Choosing moments to bound the energy of a seven-site cluster with nine bonds in the Hubbard model

The seven sites have one orbital each, and the nine bonds are 1–2–…–7, 1–4, 1–7 and 2–6. The Hamiltonian is H = −t Σ hᵢⱼ + Σ εᵢnᵢ + U Σ nᵢ↑nᵢ↓, where hᵢⱼ = Σσ (c†ᵢσ cⱼσ + h.c.) hops along a bond. Here t = 1 and U = 4, so energies are in units of t. The site energy εᵢ is 2 on sites 3 and 7, and 0 elsewhere.

E₀ is the lowest energy of this finite lattice model with nine electrons. Which of 11 families of constraints raise a lower bound on it most cheaply?

Bounds are rounded outwards (lower ones down, upper ones up), and in the table of candidates, shares between 1.5% and 2% are rounded down. Unless stated otherwise, gaps and percentages come from the printed numbers.

The one-electron levels are −2.380, −0.675, −0.671, 0.461, 1.440, 2.610 and 3.214, so nine free electrons leave an open shell, with one in the orbital at 1.440, at a total of −5.09. With the interaction, the best determinant found gives E₀ ≤ 6.8492, and a Lanczos vector of spin 1/2 over 735 determinants gives E₀ ≤ 5.9838. Their difference, 0.8654, serves as the correlation energy.

A ground state chosen with total Sᶻ = ½ makes the matrix ⟨A†B⟩ positive semidefinite for A, B in any list of operators, and has ⟨A†(Σnᵢ − 9)⟩ = ⟨A†(Sᶻ − ½)⟩ = 0, so the least ⟨H⟩ under these conditions is a lower bound. The first list has 1, cᵢσ, nᵢ, nᵢ↑nᵢ↓, cᵢ↑cᵢ↓, the spins Sᵢ and their adjoints. Averaging over the symmetry (1↔2, 3↔7, 4↔6) leaves 159 unknown moments, and the bound is 3.3667. No state has the optimal moments found. They make site 3 empty, single and double with probabilities p₀ = 0.000, p₁ = 1.000 and p₂ = 0.000, for which Cauchy–Schwarz limits √(⟨h₂₃⟩² + ⟨h₃₄⟩²) to √(8p₁)(√p₀ + √p₂) = 0.00, yet they have √(1.104² + 1.127²) = 1.58.

At site 1 the equations of motion are
  [c₁↑, H] = −c₂↑ − c₄↑ − c₇↑ + 4n₁↓c₁↑,
  [n₁↓c₁↑, H] = 4n₁↓c₁↑ − (n₁↓c₂↑ − S⁻₁c₂↓ + c†₂↓c₁↑c₁↓) − (n₁↓c₄↑ − S⁻₁c₄↓ + c†₄↓c₁↑c₁↓) − (n₁↓c₇↑ − S⁻₁c₇↓ + c†₇↓c₁↑c₁↓).
They suggest some of these 11 candidates, each taken together with adjoints, spin-rotated images and i ↔ j:
- Hubbard operators: nᵢ↓cᵢ↑ on the 7 sites
- hops: Σσ c†ᵢσ cⱼσ on the 9 bonds
- singlet pairs: cᵢ↑cⱼ↓ − cᵢ↓cⱼ↑ on the 9 bonds
- spin-dressed electrons: Sᶻᵢcⱼ↑ + S⁻ᵢcⱼ↓ on the 9 bonds
- pair-dressed holes: c†ⱼ↓cᵢ↑cᵢ↓ on the 9 bonds
- exchange operators: Sᵢ·Sⱼ on the 9 bonds
- spin-dressed Hubbard operators: Sᶻᵢ(nⱼ↓ − ½)cⱼ↑ + S⁻ᵢ(nⱼ↑ − ½)cⱼ↓ on the 9 bonds
- distant spin dressings: Sᶻᵢcₖ↑ + S⁻ᵢcₖ↓ on the 11 pairs i, k two bonds apart
- distant pairs: cᵢσ cₖσ′ on the 11 pairs i, k two bonds apart
- two-site density matrices: ρ ⪰ 0 on the 9 bonds
- three-site density matrices: ρ ⪰ 0 on the 15 connected triples

Each round tries every candidate left. The table gives the share of the remaining gap that it closes, and in brackets the moments that it adds. Of those that close at least 2% and a third of the round's largest share, the best per added moment is kept. A row ends when its family is kept. We stop after six rounds. Figures for sets whose bounds aren't printed use unrounded values.

candidate | round 1 | round 2 | round 3 | round 4 | round 5 | round 6
Hubbard operators | 75% (66) | 60% (38)
hops | 20% (127) | 16% (109) | 3% (109) | 0.1% (94) | 1% (65) | 1.5% (65)
singlet pairs | 22% (52) | 12% (43) | 3% (43) | <0.1% (43) | 0% (43) | 0% (43)
spin-dressed electrons | 0.2% (278) | 27% (250) | 55% (340)
pair-dressed holes | 42% (231) | 25% (213) | 12% (303) | 19% (511) | 22% (682) | 16% (880)
exchange operators | 0% (89) | 0% (89) | 0% (89) | 0% (89) | 0.3% (47) | 1% (24)
spin-dressed Hubbard operators | 0.1% (316) | 14% (288) | 22% (340) | 25% (485) | 32% (693)
distant spin dressings | 0.1% (375) | 1% (375) | 28% (439) | 37% (707)
distant pairs | 7% (252) | <0.1% (252) | <0.1% (230) | <0.1% (230) | 0% (193) | 0% (193)
two-site density matrices | 39% (28)
three-site density matrices | 71% (1313) | 52% (1285) | 38% (1251) | 25% (1061) | 25% (956) | 30% (789)

round | added | moments | largest block | seconds for the kept set | E₀ ≥ | gap/correlation energy
1 | two-site density matrices | 187 | 11 | 0.2 | 4.3827 | 185%
2 | Hubbard operators | 225 | 11 | 0.2 | 5.3472 | 74%
3 | spin-dressed electrons | 565 | 17 | 0.5 | 5.6977 | 33%
4 | distant spin dressings | 1272 | 28 | 2.3 | 5.8039 | 21%
5 | spin-dressed Hubbard operators | 1965 | 37 | 7.3 | 5.8623 | 14%
6 | three-site density matrices | 2754 | 37 | 15 | 5.8983 | 9.9%

The spin-dressed electrons work together with the two-site density matrices: they raise the bound by 0.005 in round 1, but by 0.425 in round 2. Once the Hubbard operators are in, the gain from pair-dressed holes falls from 0.406 to 0.077. Leaving one family out of the final set multiplies its gap by 1.00 (two-site density matrices), 3.7 (Hubbard operators), 2.4 (spin-dressed electrons), 1.94 (distant spin dressings), 1.58 (spin-dressed Hubbard operators) and 1.42 (three-site density matrices).

Here are some uncertified moments of the optima found, beside the symmetry-averaged trial state's. Spin correlations are left out where the energy needn't fix them yet.

moment | round 1 | round 2 | round 6 | trial state
⟨n₁⟩ | 1.389 | 1.400 | 1.453 | 1.468
⟨n₃⟩ | 1.044 | 1.017 | 1.023 | 1.022
⟨n₄⟩ | 1.341 | 1.377 | 1.349 | 1.340
⟨n₅⟩ | 1.453 | 1.412 | 1.351 | 1.339
⟨n₁↑n₁↓⟩ | 0.397 | 0.422 | 0.480 | 0.497
⟨n₃↑n₃↓⟩ | 0.103 | 0.085 | 0.128 | 0.134
⟨n₄↑n₄↓⟩ | 0.352 | 0.401 | 0.394 | 0.389
⟨n₅↑n₅↓⟩ | 0.457 | 0.424 | 0.385 | 0.378
⟨h₁₂⟩ | 0.719 | 0.718 | 0.645 | 0.620
⟨h₁₄⟩ | 0.956 | 0.791 | 0.746 | 0.729
⟨h₁₇⟩ | 1.017 | 0.892 | 0.929 | 0.934
⟨h₃₄⟩ | 0.894 | 0.865 | 0.912 | 0.927
⟨h₄₅⟩ | 0.989 | 0.937 | 0.965 | 0.988
⟨S₁·S₂⟩ | – | – | −0.038 | −0.032
⟨S₁·S₄⟩ | – | – | −0.070 | −0.068
⟨S₁·S₇⟩ | – | – | −0.159 | −0.154
⟨S₃·S₄⟩ | – | – | −0.164 | −0.168

The mean occupations per one-electron orbital, each rounded on its own, are:

level | round 1 | round 2 | round 6 | trial state
−2.380 | 1.996 | 1.996 | 1.967 | 1.955
−0.675 | 2.000 | 1.955 | 1.941 | 1.947
−0.671 | 1.993 | 1.973 | 1.940 | 1.944
0.461 | 1.860 | 1.614 | 1.761 | 1.789
1.440 | 0.654 | 0.773 | 0.787 | 0.784
2.610 | 0.358 | 0.492 | 0.407 | 0.390
3.214 | 0.140 | 0.196 | 0.196 | 0.191

With the multipliers checked in interval arithmetic, the families kept give 5.8983 ≤ E₀ ≤ 5.9838. For other values of U, here is the bracket with the first list and Hubbard operators, and the share of it that one more family closes.

U | −8 | −2 | 1 | 2 | 8 | 16
E₀ ≤ | −34.620 | −11.849 | −2.014 | 0.843 | 14.999 | 31.638
E₀ ≥ | −35.148 | −11.988 | −2.073 | 0.614 | 13.926 | 30.351
hops | 6% | 0% | 0% | 0% | 0% | 0%
singlet pairs | 0% | 0% | 0% | 0% | 0% | 0%
spin-dressed electrons | 54% | 51% | 55% | 54% | 58% | 58%
pair-dressed holes | 52% | 45% | 24% | 14% | 5% | 3%
exchange operators | 0% | 0% | 0% | 0% | 0% | 0%
spin-dressed Hubbard operators | 35% | 24% | 21% | 17% | 26% | 36%
distant spin dressings | 28% | 33% | 34% | 31% | 27% | 25%
distant pairs | 0% | 0% | 0% | 0% | 0% | 0%
two-site density matrices | 65% | 30% | 10% | 5% | 3% | 8%
three-site density matrices | 93% | 67% | 37% | 35% | 52% | 61%